Freezing one spin at a time: a lower bound for a C₁₂H₁₂ dianion with one hexagon in the Hubbard model

The neutral parent is C₁₂H₁₂, with the SMILES [CH2]C([CH2])=CC=Cc1ccccc1. Its 12 carbons, numbered in that order, have one π orbital each, and the 12 bonds are 1–2–3, 4–5–…–12, 2–4 and 7–12. The Hamiltonian is H = −t Σ hᵢⱼ + U Σ nᵢ↑nᵢ↓, where hᵢⱼ = Σσ (c†ᵢσ cⱼσ + h.c.) hops along a bond. Here t = 1 and U = 2, so energies are in units of t.

We bound E₀, the lowest energy of this finite lattice model with 14 π electrons, from below using only 12×12 matrices.

Bounds are rounded outwards (lower ones down, upper ones up), unless marked “about”. Gaps and percentages come from the printed numbers.

The Hückel levels are ±2.162, ±1.881, ±1.414, ±1, ±0.886 and 0 (twice), so 14 free electrons close a shell below a gap of 0.886. Minimizing the one-body part and the interaction separately gives about −10.69. From above, the best determinant found, which breaks spin symmetry with |n↑ − n↓| up to 0.09, gives −6.318 and a Lanczos vector of spin 0 over 627,264 determinants gives E₀ ≤ −7.034, a correlation energy of 0.716.

Every multiplet has a state with seven electrons of each spin. Write H = H↑ + H↓, where H↑ has the up spins' one-body terms and half of the interaction. The down electrons don't move in H↑ (a Falicov–Kimball model), so its minimum is found by freezing them on seven atoms, raising those by 1, and filling the lowest seven levels. H↓ has the same minimum. There are 792 patterns, in 356 symmetry classes, and all were bounded in interval arithmetic in 0.02 s. These are the lowest eight and the highest two. A bond is cut if just one of its ends holds a frozen electron.

frozen on | equivalent patterns | bonds cut | moving electrons there | energy ≥
{2, 5, 7, 8, 9, 10, 11} | 2 | 8 | 3.03 | −4.0599
{2, 5, 7, 8, 9, 11, 12} | 1 | 8 | 3.03 | −4.0528
{2, 5, 7, 8, 9, 10, 12} | 2 | 8 | 3.04 | −4.0333
{2, 5, 8, 9, 10, 11, 12} | 1 | 7 | 3.08 | −4.0034
{2, 5, 6, 7, 9, 10, 11} | 1 | 8 | 3.05 | −3.9967
{2, 5, 6, 7, 8, 9, 11} | 2 | 8 | 3.05 | −3.9956
{2, 4, 5, 7, 9, 10, 11} | 1 | 8 | 3.05 | −3.9920
{2, 4, 5, 7, 8, 9, 11} | 2 | 8 | 3.06 | −3.9863
{1, 2, 3, 4, 5, 6, 10} | 1 | 3 | not unique | −3.0929
{1, 2, 3, 4, 5, 6, 7} | 1 | 2 | not unique | −3.0900

With {2, 5, 7, 8, 9, 10, 11} frozen, the filled levels are −1.588, −1.372, −0.829, −0.323, −0.246, 0 and 0.298, and the next is 1.593. Before rounding, the filled levels add up to the table's first energy, so E₀ ≥ 2×(−4.0599) = −8.1198. That closes 70% of the distance from −10.69 to the upper bound and leaves 152% of the correlation energy.

Nothing yet makes the frozen and the moving electrons share one density, as the two spins do at Sᶻ = 0 in any multiplet. Adding Σ wᵢ(nᵢ↑ − nᵢ↓) to H↑ and subtracting it from H↓ leaves H unchanged, and keeps the halves mirror images. A moving electron now pays wᵢ and a frozen one −wᵢ. The table gives mean densities per spin and atom for the pattern above, each rounded on its own, and tuned values of w, with w₁ = 0.

equivalent atoms | frozen | moving | trial state | w
1, 3 | 0 | 0.86 | 0.72 | 0
2 | 1 | 0.35 | 0.57 | −0.24
4 | 0 | 0.77 | 0.60 | −0.15
5 | 1 | 0.32 | 0.55 | −0.24
6 | 0 | 0.76 | 0.63 | −0.16
7 | 1 | 0.42 | 0.53 | −0.26
8, 12 | 1/2 | 0.62 | 0.54 | −0.22
9, 11 | 1 | 0.44 | 0.52 | −0.25
10 | 1 | 0.52 | 0.55 | −0.22

lowest patterns now | bonds cut | filled levels' sum ≥ | Σw over the pattern | energy ≥
{1, 2, 3, 4, 5, 7, 10} | 6 | −4.7233 | −1.11 | −3.6133
{1, 3, 4, 7, 9, 10, 11} | 9 | −4.7408 | −1.13 | −3.6108
{1, 3, 4, 5, 7, 9, 11} | 11 | −4.7604 | −1.15 | −3.6104
{1, 3, 4, 7, 8, 10, 12} | 9 | −4.6802 | −1.07 | −3.6102
{1, 2, 5, 7, 8, 10, 12} | 9 | −5.0080 | −1.4 | −3.6080
{1, 2, 3, 4, 7, 9, 11} | 8 | −4.7577 | −1.15 | −3.6077

So E₀ ≥ 2×(−3.6133) = −7.2266, and the gap shrinks by 82%, to 27% of the correlation energy. For other U and electron numbers N the same steps give:

U | N | a lowest pattern at w = 0 | bonds cut | E₀ ≥ | with tuned w | E₀ ≤ (determinant)
−4 | 14 | {1, 3, 4, 6, 8, 10, 12} | 12 | −35.991 | −35.434 | −33.588
0.5 | 14 | {2, 5, 7, 8, 9, 10, 11} | 8 | −12.940 | −12.656 | −12.584
4 | 14 | {2, 5, 7, 8, 9, 10, 11} | 8 | −2.460 | −1.491 | 0.854
8 | 14 | {2, 5, 7, 8, 9, 10, 11} | 8 | 7.360 | 8.071 | 10.994
16 | 14 | {2, 4, 5, 6, 7, 8, 12} | 4 | 24.511 | 24.934 | 27.767
2 | 12 | {1, 3, 5, 7, 9, 11} | 11 | −10.447 | −10.447 | −9.292
2 | 16 | {2, 4, 7, 8, 9, 10, 11, 12} | 4 | −3.765 | −3.117 | −2.269